Bose–Hubbard model on the stacked honeycomb lattice at filling 2/3

Each site of the infinite stacked honeycomb lattice (honeycomb layers directly above one another) holds any number of bosons, n = b†b. A site has 3 in-plane bonds and 2 interlayer bonds.
H = −Σ_in-plane K_ij − ½ Σ_interlayer K_ij + Σ u_i, with K_ij = b_i†b_j + h.c. and u = 2n(n − 1).
Bound e, the lowest energy per site at mean density ⟨n⟩ = 2/3.

Bounds and percentage ranges are rounded outwards (lower ends down, upper ends up). Gaps and other percentages come from the printed numbers.

Anderson's bound writes H as a sum of overlapping cluster Hamiltonians h, each at least its lowest level. A chemical potential handles the density: replacing u by v = u + 2.25n shifts e by 1.5. Each h conserves N = Σ n, so small N can be diagonalized (levels at or near the minimum are rounded down, to certified floors). For the tail of large N, h is bounded by a sum of one-site floors, since ±K_ij ≤ n_i + n_j.
An in-plane bond has h = −K₁₂ + ¼(v₁ + v₂). On |1, 1⟩, |2, 0⟩ (symmetrized) it is [9/8, −2; −2, 17/8]. For N = 0…2 the lowest levels are 0, −0.4376, −0.4366. For whole n the floor is 0.5n² − 0.9375n ≥ 0.6n − 1.075 on each end, so h ≥ 0.6N − 2.15, which is at least −0.35 from N = 3 on.
An interlayer bond has 1/2 times the h of an in-plane bond.
So e ≥ −1.5 + 3/2 × (−0.4376) − 0.2188 ≥ −2.376.

For the star of bonds around a site, let h be 0.57u + 1.08n at the centre, plus the mean of 0.33u + 0.94n − 1.5K over its 3 in-plane neighbours, plus the mean of 0.1u + 0.33n − 0.5K over its 2 interlayer neighbours. For N = 0…7 the lowest levels are 0, −0.333, −0.51, −0.591, −0.5965, −0.537, −0.416, −0.232, and none is below 0.012 from there to N = 11. For whole n the floor is 1.14n² − 2.06n ≥ 0.3n − 1.22 on the centre, 0.22n² − (61/150)n ≥ 0.3n − 8/15 on each of 3 tips and 0.1n² − 0.185n ≥ 0.3n − 0.57 on each of 2 tips, so h ≥ 0.3N − 3.96, which is at least −0.36 from N = 12 on. The stars add up to H with u replaced by u + 2.35n, so e ≥ −47/30 − 0.5965 ≥ −2.164.

Trial states bound e from above. The best Gutzwiller product of one-site states that was found has probabilities P(0), P(1), … ≈ 0.445, 0.452, 0.096, 0.007, <0.001, … with |⟨b⟩| = 0.79. From its unrounded amplitudes, on-site energy 0.476 and hopping −2.503 give e ≤ −2.027. Products of clusters of 2 sites, holding 1/3 of the in-plane bonds, give −2.034. Those of 4 sites, holding 1/2 of the in-plane bonds, give −2.038.

In the table, a cluster's bonds first have equal weights within a class, each with its share of its ends. Then each u, n and bond gets its own weight. The chemical potential is optimized for every entry. Sectors up to the listed N are certified one by one, on symmetric states, which hold the lowest level by Perron–Frobenius. A double star is a bond and every bond that touches it. An asterisk means that the tail's floor is reached, so a higher N could do better. Gaps from the reweighted bounds to −2.038 are relative to T = 2.50, the size of the hopping energy in the cluster product.
clusters | sites | N ≤ | states in the largest sector | e ≥ (equal) | e ≥ (reweighted) | gap | seconds
bonds | 2, 2 | 24 | 13 | −2.375 | −2.375 | 13% | 0.1
4-rings | 4 | 7 | 30 | −2.238 | −2.238 | 8.0% | 0.03
stars | 6 | 11 | 681 | −2.165 | −2.164 | 5.0% | 0.5
two 4-rings on one bond | 6, 6 | 11 | 1120 | −2.198 | −2.178 | 5.6% | 1
double stars | 10, 10 | 14 | 58690 | −2.277* | −2.158* | 4.8% | 20

For the double stars, leaving the weights of n, of u or of the bonds unoptimized gives −2.161, −2.207 or −2.161. With all weights free, also making equivalent sites agree on every P(n) up to n = 4 gives −2.149. Thus −2.149 ≤ e ≤ −2.038, and the Gutzwiller bound is too high by 0.44% to 4.9% of T.

With the hopping scaled by s, using reweighted stars:
s | e ≥ | Gutzwiller e ≤ | its largest |⟨b⟩|
1/4 | −0.389 | −0.319 | 0.66
1/2 | −0.931 | −0.825 | 0.75
3/4 | −1.535 | −1.410 | 0.78
5/4 | −2.805 | −2.659 | 0.80
3/2 | −3.453 | −3.300 | 0.80
2 | −4.762 | −4.597 | 0.81
As e is concave in s, the true hopping energy at s = 1 is at least (−4.762 + 2.038)/1 = −2.724 and at most (−2.038 + 0.931)/0.5 = −2.214.